Torsional levels of vinyl acetate

Let φ be the C–C–O–C dihedral angle of vinyl acetate (SMILES C=COC(C)=O), with the dihedral O–C–O–C near 0°. In cm⁻¹, on 2π-periodic functions,

H = −(d/dφ)F(d/dφ) + V, F = 1.6 + 0.01 cos φ + 0.14 cos 2φ,
V = 885 + 579 cos φ − 370 cos 2φ − 52 cos 3φ + 21 cos 4φ + 9 cos 5φ.

V was fitted to MP2/def2-TZVP energies along a relaxed scan (rms error 5 cm⁻¹), and F to the inverse reduced moment of inertia; the rounded numbers define H. Let E₀ < E₁ < … be the levels whose states are even in φ. Bound the ground level E₀ and the spacings above it, and find what they prove about the shape of vinyl acetate. All claims are about this model, not about experiment.

Bounds, including derived ones, the tabulated min U and any figure marked "at least" or "at most", are rounded outwards (lower ones down, upper ones up). Percentages come from the printed numbers.

Between 0° and 180°, V peaks at 68° (1424.8). The well at 0° has V = 1072.000 and V″ = 808.000, so its harmonic quantum is √(2·1.75000·808.000) = 53.179 and its harmonic ground level 1098.590. The well at 180° has V = 0.000 and V″ = 1480.00, so its harmonic quantum is √(2·1.73000·1480.00) = 71.560 and its harmonic ground level 35.780.

For any S(φ), Barta's inequality with exp S gives E₀ ≥ min U, where U = V − (FS′)′ − FS′². A cosine series S makes U a polynomial in cos φ, whose minimum is checked by Sturm's theorem.

S = −20.4 cos φ gives U ≈ 566.638 + 546.748 cos φ − 66.407 cos 2φ − 55.244 cos 3φ + 35.566 cos 4φ + 9.000 cos 5φ, with the minimum 35.094 at 170°.

S = −27.9049 cos φ − 1.86057 cos 2φ gives a U with the minima 35.40033 at 165° and 35.40033 at 180°.

S = −29.29502 cos φ − 2.41871 cos 2φ − 0.09371 cos 3φ gives a U with the minima 35.40248 at 70°, 35.40194 at 165° and 35.40198 at 180°.

cosines in S | best min U found | distance to the upper bound 35.405511, relative to the zero-point energy 35.4 | time
1 | 35.09 | 0.89% | 70 ms
2 | 35.4003 | 0.015% | 100 ms
3 | 35.4019 | 0.010% | 200 ms
4 | 35.405505 | 1.7×10⁻⁵% | 300 ms

Excited levels need another argument. Keep cos mφ for m ≤ M. Within the omitted waves H ≥ 1.45m², and only the first 5 of them couple back, so a finite matrix bounds every level from below. That floor passes E₉ only from m ≈ √(1098/1.45) = 27.5. The upper ends are Ritz values, and the results after this table use M = 36. Rows that would repeat the one above are left out.

M | E₀ | E₉ | time
12 | [33.9, 35.5] | [523, 1327] | 10 ms
18 | [35.405496, 35.405517] | [767, 1204] | 20 ms
24 | [35.405510, 35.405511] | [969, 1099] | 20 ms
30 | [35.405510, 35.405511] | [1098.472243, 1098.472244] | 30 ms

In this table Barta's bound with 4 cosines is passed at M = 24. The lowest harmonic level, 35.780, is too high by at least 0.37.

With E₁ in [175.7263, 175.7264], the spacing E₁ − E₀ is 140.32 to 140.33. The same truncation works in the other sector, where the bounds are subtracted before rounding. Among sin mφ, the lowest level is 70.615 to 70.616 above E₀. E₀ is about 1389.4 below the lowest peak, at 68°.

Which levels belong to the well at 0°? A Ritz vector's residual, over the certified distance to the neighbouring levels, bounds the error in any probability (Davis–Kahan), here by 5×10⁻⁵. The weights from 0° to 68°, with its symmetric images, are:

level | energy | weight
E₀ | [35.405510, 35.405511] | ≤ 0.001
E₁ | [175.7263, 175.7264] | ≤ 0.001
E₂ | [312.6056, 312.6057] | ≤ 0.001
E₆ | [827.1965, 827.1966] | ≤ 0.001
E₇ | [946.2927, 946.2928] | ≤ 0.001
E₈ | [1060.4027, 1060.4028] | ≤ 0.001
E₉ | [1098.472243, 1098.472244] | ≥ 0.999

The omitted levels, E₃ to E₅, have weights of at most 0.001. So E₉ is the first of these levels to lie mostly in that range, and it is below the well's rim, 1424.8. That conformer of vinyl acetate is 1063.0 to 1063.1 cm⁻¹ above the ground level. Against the well at 180°, the minima alone would say 1072.00, and the harmonic levels 1062.81.

Gaps and ratios use the printed bounds unless stated. Intermediate decimals and uncertified values are each rounded from full precision, but the harmonic levels and the differences between wells use the printed ones.